Anticommuting sets for the transverse-field Ising model on an infinite chain with third-neighbour bonds

Each site has a spin ½ with Pauli matrices X, Y, Z, and a string is a product of these. H is the sum of h over all shifts of the site numbers. Enclose the ground-state energy per site, e₀, for
  (a) h = Z₁Z₂ + 2Z₁Z₄ − 2X₁
  (b) h = −3Z₁Z₂ − 3Z₁Z₄ − 4X₁
  (c) h = Z₁Z₂ + Z₁Z₄ − X₁
  (d) h = 2Z₁Z₂ + 2Z₁Z₄ − 3X₁

Bounds are rounded outwards (lower ones down, upper ones up). Percentages come from the rounded numbers as printed.

(a) Giving each term its own lowest eigenvalue, e₀ ≥ −5. After averaging the state over shifts, a string and its shifts have the same mean. These terms anticommute:
  Z₁Z₂ with X₁, X₂
  Z₁Z₄ with X₁, X₄
A sum Σ aP of mutually anticommuting strings squares to Σ a², so it is at least −√(Σ a²). Splitting the terms into such groups,
  −2X₁ + 2Z₁Z₄ ≥ −√(4 + 4) = −2√2
  Z₁Z₂ ≥ −1
and e₀ ≥ −1 − 2√2 ≥ −3.8285.

Putting a = ⟨P⟩ gives Σ⟨P⟩² ≤ 1 on any such set. These inequalities can be added with weights, even where the sets overlap. The weighted sets
  1 × {Z₁Z₂, X₁}
  2 × {Z₁Z₄, X₁}
add up to ⟨Z₁Z₂⟩² + 2⟨Z₁Z₄⟩² + 3⟨X₁⟩² ≤ 3. By Cauchy–Schwarz, with each squared coupling divided by its coefficient in that sum,
  ⟨h⟩² ≤ 3·(1 + 4/2 + 4/3) = 13,
so e₀ ≥ −√13 ≥ −3.6056.

For an upper bound, take these blocks side by side (unnormalized, with Z = 1 on ↑), repeated every two sites:
  |↑⟩ + 6|↓⟩ on site 1, with ⟨X₁⟩ = 12/37, ⟨Z₁⟩ = −35/37
  6|↑⟩ + |↓⟩ on site 2, with ⟨X₂⟩ = 12/37, ⟨Z₂⟩ = 35/37
A term's mean is the product of its parts' means in the blocks. The terms of h and of its shift by 1 give e₀ ≤ [(−35/37)·(35/37) + 2·(−35/37)·(35/37) − 2·(12/37) + (35/37)·(−35/37) + 2·(35/37)·(−35/37) − 2·(12/37)]/2 = −4563/1369 ≤ −3.3330.

Hence −3.6056 ≤ e₀ ≤ −3.3330, a gap of 8.2% of the trial energy's depth below the spectrum's mean (at 0). A ring of 12 sites gives −3.337 (uncertified).

(b) Term by term, e₀ ≥ −10. Grouping the terms,
  −4X₁ − 3Z₁Z₂ ≥ −√(16 + 9) = −5
  −3Z₁Z₄ ≥ −3
and e₀ ≥ −8.

The weighted sets
  1 × {Z₁Z₂, X₁}
  1 × {Z₁Z₄, X₁}
add up to ⟨Z₁Z₂⟩² + ⟨Z₁Z₄⟩² + 2⟨X₁⟩² ≤ 2. By Cauchy–Schwarz,
  ⟨h⟩² ≤ 2·(9 + 9 + 16/2) = 52,
so e₀ ≥ −2√13 ≥ −7.2112.

For an upper bound, take these blocks side by side, repeated every two sites:
  6|↑⟩ + |↓⟩ on site 1, with ⟨X₁⟩ = 12/37, ⟨Z₁⟩ = 35/37
  6|↑⟩ + |↓⟩ on site 2, with ⟨X₂⟩ = 12/37, ⟨Z₂⟩ = 35/37
The terms of h and of its shift by 1 give e₀ ≤ [−3·(35/37)·(35/37) − 3·(35/37)·(35/37) − 4·(12/37) − 3·(35/37)·(35/37) − 3·(35/37)·(35/37) − 4·(12/37)]/2 = −9126/1369 ≤ −6.6661.

Hence −7.2112 ≤ e₀ ≤ −6.6661, a gap of 8.2% of the trial energy's depth below the spectrum's mean (at 0). A ring of 12 sites gives −6.673.

(c) Term by term, e₀ ≥ −3. Grouping the terms,
  −X₁ + Z₁Z₂ ≥ −√(1 + 1) = −√2
  Z₁Z₄ ≥ −1
and e₀ ≥ −1 − √2 ≥ −2.4143.

The weighted sets
  1 × {Z₁Z₂, X₁}
  1 × {Z₁Z₄, X₁}
add up to ⟨Z₁Z₂⟩² + ⟨Z₁Z₄⟩² + 2⟨X₁⟩² ≤ 2. By Cauchy–Schwarz,
  ⟨h⟩² ≤ 2·(1 + 1 + 1/2) = 5,
so e₀ ≥ −√5 ≥ −2.2361.

For an upper bound, take these blocks side by side, repeated every two sites:
  |↑⟩ + 7|↓⟩ on site 1, with ⟨X₁⟩ = 7/25, ⟨Z₁⟩ = −24/25
  7|↑⟩ + |↓⟩ on site 2, with ⟨X₂⟩ = 7/25, ⟨Z₂⟩ = 24/25
The terms of h and of its shift by 1 give e₀ ≤ [(−24/25)·(24/25) + (−24/25)·(24/25) − 7/25 + (24/25)·(−24/25) + (24/25)·(−24/25) − 7/25]/2 = −2.1232.

Hence −2.2361 ≤ e₀ ≤ −2.1232, a gap of 5.3% of the trial energy's depth below the spectrum's mean (at 0). A ring of 12 sites gives −2.126.

(d) Term by term, e₀ ≥ −7. Grouping the terms,
  −3X₁ + 2Z₁Z₂ ≥ −√(9 + 4) = −√13
  2Z₁Z₄ ≥ −2
and e₀ ≥ −2 − √13 ≥ −5.6056.

The weighted sets
  1 × {Z₁Z₂, X₁}
  1 × {Z₁Z₄, X₁}
add up to ⟨Z₁Z₂⟩² + ⟨Z₁Z₄⟩² + 2⟨X₁⟩² ≤ 2. By Cauchy–Schwarz,
  ⟨h⟩² ≤ 2·(4 + 4 + 9/2) = 25,
so e₀ ≥ −5.

For an upper bound, take these blocks side by side, repeated every two sites:
  |↑⟩ + 5|↓⟩ on site 1, with ⟨X₁⟩ = 5/13, ⟨Z₁⟩ = −12/13
  5|↑⟩ + |↓⟩ on site 2, with ⟨X₂⟩ = 5/13, ⟨Z₂⟩ = 12/13
The terms of h and of its shift by 1 give e₀ ≤ [2·(−12/13)·(12/13) + 2·(−12/13)·(12/13) − 3·(5/13) + 2·(12/13)·(−12/13) + 2·(12/13)·(−12/13) − 3·(5/13)]/2 = −771/169 ≤ −4.5621.

Hence −5 ≤ e₀ ≤ −4.5621, a gap of 9.6% of the trial energy's depth below the spectrum's mean (at 0). A ring of 12 sites gives −4.570.